Band minimum with Rashba spin–orbit coupling, in a hexagonal lattice with plane group p6mm

A spin-½ particle in the infinite plane has H = p² + 1.5 p₁σy − 1.5 p₂σx + V, where p₁ and p₂ are the components of −i∇ along ∇x and across it (on the side of ∇y), and

V = −0.5 C₁ − 0.4 C₂
C₁ = cos(2x − y) + cos(x − 2y) + cos(x + y)
C₂ = cos 2x + cos 2y + cos(2x − 2y)

The coordinates are the phases bᵢ·r of the cell's reciprocal basis, so ∇² = ∂x² + ∂x∂y + ∂y², with energies in units of ħ²b₁²/2m. Reciprocal vectors G = (h, j) have integer entries, and |G|² = h² + hj + j². Bound its least energy E₁ over all Bloch vectors.

Bounds are rounded outwards (lower ones down, upper ones up), and squared distances are rounded up. Percentages come from the printed numbers.

Term by term, V ≥ v = −(0.5×3 + 0.4×3) = −2.7. First bound E₀, the least energy of p² + V, whose eigenfunction is positive and so fully symmetric.

function | t = p² | mean square
f₁ = 1 | 0 | 1
f₂ = cos x + cos y + cos(x − y) | 1 | 3/2
f₃ = cos(2x − y) + cos(x − 2y) + cos(x + y) | 3 | 3/2
f₄ = cos 2x + cos 2y + cos(2x − 2y) | 4 | 3/2
f₅ = cos(3x − 2y) + cos(3x − y) + cos(2x − 3y) + cos(2x + y) + cos(x − 3y) + cos(x + 2y) | 7 | 3
f₆ = cos 3x + cos 3y + cos(3x − 3y) | 9 | 3/2
f₇ = cos(4x − 2y) + cos(2x − 4y) + cos(2x + 2y) | 12 | 3/2
f₈ = cos(4x − 3y) + cos(4x − y) + cos(3x − 4y) + cos(3x + y) + cos(x − 4y) + cos(x + 3y) | 13 | 3

C₁f₁ = f₃
C₂f₁ = f₄
Vf₁ = −0.5 f₃ − 0.4 f₄
C₁f₃ = (3/2) f₁ + f₃ + f₆ + (1/2) f₇
C₂f₃ = f₂ + (1/2) f₅ + (1/2) f₈
Vf₃ = −0.75 f₁ − 0.4 f₂ − 0.5 f₃ − 0.2 f₅ − 0.5 f₆ − 0.25 f₇ − 0.2 f₈

Orthogonal to f₁ and f₃, p² + V ≥ t + v ≥ 1 − 2.7 = −1.7. So E = −1.741 is a lower bound if the Schur complement of p² + V − E on f₁ and f₃ is nonnegative. Each other function lowers that by at most the product of its couplings over t + v − E, which leaves [[a, b], [b, c]], with
a = 1.741 − 0.24/3.041 ≥ 1.662
c = 6.3615 − 0.24/0.041 − 0.12/6.041 − 0.375/8.041 − 0.09375/11.041 − 0.12/12.041 ≥ 0.4228
b = −0.75
As a > 0 and ac ≥ b², E₀ ≥ −1.741. From above, f₁ + u f₃ has energy (−1.5 u + 3.75 u²)/(1 + 1.5 u²), and u = 0.19 gives E₀ ≤ −0.141. More functions give −0.2794 ≤ E₀ ≤ −0.2793.

Without V the least energy is min [p² − 1.5 |p|] = −0.5625, so E₁ ≥ −3.263. Multiplying the minimizing spinor plane wave by that eigenfunction gives E₁ ≤ E₀ − 0.5625 ≤ −0.841. Completing squares, H = (p₁ + 0.75σy)² + (p₂ − 0.75σx)² − 1.125 + V. A gauge field, even a matrix one, can't bring the kinetic energy below that of the spinor's modulus, so this diamagnetic inequality gives E₁ ≥ E₀ − 1.125 ≥ −1.405. Or give a share s of p² to the spin terms and the rest to V, and add the two parts' least energies. These rows include the best of s = 0.1, 0.2, …, 0.9:

s | spin part ≥ | lattice part ≥ | E₁ ≥
0.4 | −1.407 | −0.646 | −2.053
0.6 | −0.938 | −0.968 | −1.906
0.8 | −0.704 | −1.431 | −2.135

V's symmetries, with the spin turned to match, and time reversal leave 1/12 of the zone, a triangle with corners Γ = (0, 0), M = (1/2, 0) and K = (1/3, 1/3). Keep 218 spinor waves, and use H ≥ p² − 1.5 |p| − 2.7 on the rest, with |p| ≥ |G| − max |k|, in a Schur complement at energy 0.4, to get a lower matrix. Cut the domain into cells, and let μ be the lower matrix's least eigenvalue at k, which is at most the lowest band there. For any point c, μ − |k − c|² is concave in k, so its least value at the corners bounds the whole cell. With rounded entries, eight triangles give E₁ ≥ −1.146:

corners | μ there | c | squared distance to c | least difference
Γ, (1/8, 0), (1/12, 1/12) | −1.130, −1.132, −1.132 | (0.05, 0.04) | 0.007, 0.005, 0.005 | −1.137
(1/12, 1/12), (1/4, 0), (1/6, 1/6) | −1.132, −1.131, −1.131 | (0.16, 0.08) | 0.006, 0.008, 0.009 | −1.140
(1/8, 0), (1/4, 0), (1/12, 1/12) | −1.132, −1.131, −1.132 | (0.16, 0.04) | 0.005, 0.007, 0.005 | −1.138
(1/6, 1/6), (1/3, 1/12), (1/4, 1/4) | −1.131, −1.128, −1.126 | (0.24, 0.16) | 0.005, 0.008, 0.010 | −1.136
(1/4, 0), (1/3, 1/12), (1/6, 1/6) | −1.131, −1.128, −1.131 | (0.24, 0.08) | 0.006, 0.010, 0.007 | −1.138
(1/4, 0), M, (1/3, 1/12) | −1.131, −1.124, −1.128 | (0.36, 0) | 0.013, 0.020, 0.006 | −1.144
(1/4, 1/4), (1/3, 1/12), K | −1.126, −1.128, −1.123 | (0.33, 0.2) | 0.005, 0.014, 0.019 | −1.142
(1/3, 1/12), M, K | −1.128, −1.124, −1.123 | (0.4, 0.16) | 0.016, 0.020, 0.023 | −1.146

Ritz's value at (1/12, 1/12) gives E₁ ≤ −1.13170. The slack is the distance to the best upper bound, as a share of E₀ − E₁ ≈ 0.852. Now bisect the worst cell repeatedly, each half keeping its parent's bound if that is better. Here the corner values and distances aren't rounded.

method | E₁ ≥ | slack | time
diamagnetic | −1.405 | 32% | –
sharing, s = 0.6 | −1.906 | 91% | –
one triangle | −1.210 | 9.2% | 51 ms
eight triangles | −1.144 | 1.4% | 0.5 s
30 triangles | −1.1334 | 0.20% | 2.4 s
120 triangles | −1.13185 | 0.018% | 9.5 s

So −1.13185 ≤ E₁ ≤ −1.13170. At Γ the band is at least −1.1295, so the minimum isn't there. The spin terms gain between 1.51 and 1.52 times what they do without V. At other couplings:

spin–orbit terms times | E₀ − E₁ | without V | a near-best k
0.5 | [0.214, 0.215] | 0.141 | (0.25, 0.25)
1 | [0.852, 0.853] | 0.563 | (0.08, 0.08)
1.5 | [1.780, 1.782] | 1.266 | (0.25, 0)